22 + 1 unequal charges on the sphere S² with the long-range repulsion −r

23 classical particles lie on the unit sphere in ℝ³: 22 of kind A with charge q = 1 and 1 of kind B with charge q = 3. A pair at chord distance r has the energy qq′ times −r. Enclose the lowest total energy E₀.

Bounds are rounded outwards (lower ones down, upper ones up). Unless stated otherwise, gaps come from the printed bounds.

With t = x·y = 1 − r²/2, two unit charges have f(t) = −(2 − 2t)^(1/2). The zonal polynomials of S² are P₁ = t, P₂ = (3t² − 1)/2, P₃ = (5t³ − 3t)/2, P₄ = (35t⁴ − 30t² + 3)/8, … By the addition theorem, Σ_ij z_i z_j P_k(t_ij) ≥ 0 for any weights z.

First take z = q. Then any h = Σ c_k P_k ≤ f with c₁, c₂, … ≥ 0 gives E₀ ≥ [625c₀ − 31h(1)]/2, as Σq = 25 and Σq² = 31. That is the Delsarte–Yudin problem for M = 625/31 ≈ 20.161 equal particles. If their low multipoles vanished, a particle's partners would have Σ t^j = M⟨t^j⟩ − 1, with the uniform average ⟨t^j⟩, that is −1, 5.7204, −1, 3.0323, −1, 1.8802, … The best h of degree m touches f at the nodes t of their Gauss or Radau rule, with weights w, and proves 15.5 Σ w f. The table skips some m, and uses the unrounded t and w.
m | t (w) | f(t) | lower bound
1 | −0.052 (19.16) | −1.451 | −430.9
2 | −1 (4.75), 0.260 (14.41) | −2.000, −1.217 | −418.98
3 | −0.606 (9.41), 0.482 (9.75) | −1.792, −1.018 | −415.22
4 | −1 (2.06), −0.347 (9.54), 0.577 (7.56) | −2.000, −1.641, −0.9197 | −414.290
5 | −0.800 (4.97), −0.105 (8.16), 0.637 (6.03) | −1.898, −1.487, −0.8521 | −413.945
7 | −0.985 (1.16), −0.641 (5.45), 0.008 (7.11), 0.657 (5.44) | −1.993, −1.812, −1.409, −0.8277 | −413.873

A single h touches f at the same t for all pairs, whatever their charges. Instead give pairs of the kinds a and b their own h_ab = c_ab + Σ G_k[a, b] P_k ≤ f. If the matrices G_k are positive semidefinite, each multipole term T_k = ½ Σ_ij q_i q_j G_k[a_i, a_j] P_k(t_ij) is nonnegative, and E is a constant plus Σ_pairs qq′(f − h_ab) + Σ T_k. A certificate of degree 4, checked in interval arithmetic, is
h_AA = −1.342221 + 0.7797 P₁ + 0.16062 P₂ + 0.05509 P₃ + 0.01639 P₄
h_AB = −1.346841 + 0.76405 P₁ + 0.14158 P₂ + 0.03794 P₃ + 0.00725 P₄
The lone B has no pair of its own, and G_k[B, B] = 0.74872, 0.1248, 0.02613, 0.00321. The G_k pass an exact positivity test, with determinants 4.6×10⁻⁶, 4.8×10⁻⁷, 5.8×10⁻⁸, 4.9×10⁻⁸. The constant is qq′c_ab for each pair, less ½q² Σ_k G_k[a, a] for each particle:
E₀ ≥ 231 × (−1.342221) + 66 × (−1.346841) − 11 × 1.0118 − 4.5 × 0.90286 = −414.137227.

Semidefinite programs give the best certificates. The middle columns are the dual optimum's nearest shell with at least 0.05 partners, as t (partners), and are uncertified.
degree | A around A | A around B | lower bound | seconds
1 | −0.03 (21) | −0.13 (22) | −430.8 | 0.06
2 | 0.29 (15.8) | 0.143 (16.7) | −418.88 | 0.08
4 | 0.619 (8.23) | 0.35 (10.63) | −414.133 | 0.2
6 | 0.712 (5.55) | 0.428 (8.41) | −413.6129 | 0.2
8 | 0.726 (5.06) | 0.45 (7.67) | −413.5704 | 0.3
13 | 0.73 (4.9) | 0.446 (7.8) | −413.5660 | 0.5
22 | 0.73 (4.9) | 0.446 (7.79) | −413.5659 | 0.6

The best of 800 numerical descents (point group Cs) has its nearest pairs in these ranges (up to four in a row).
pairs | t (partners) | energy of all such pairs
A around A | 0.78 to 0.66 (4.82), 0.57 (0.18), 0.43 (0.18), 0.31 to −0.21 (7) | −316.7269
A around B | 0.47 to 0.39 (8), −0.15 to −0.26 (8), −0.74 to −0.75 (5), −1 (1) | −96.8263
So −413.5659 ≤ E₀ ≤ −413.5532. Relative to the correlation energy (the 17.55 saved over random positions), the gap is 1.8% with a single h of degree 7, and with matrices 98% at degree 1, 30% at 2, 3.3% at 4, 0.34% at 6, 0.098% at 8, 0.073% at 13 and 0.072% at 22.

From unrounded values, the last gap comes from f − h on AA pairs (44%), T₆ (17%), T₇ (9%), T₅ (7%) and other terms, each no larger (23% in all). In the degree-22 certificate, the top eigenvectors of G₁, G₂, …, times the charges, weight a B 2.92, 2.49, 1.71, 0.68 times as much as an A, against the charge ratio 3.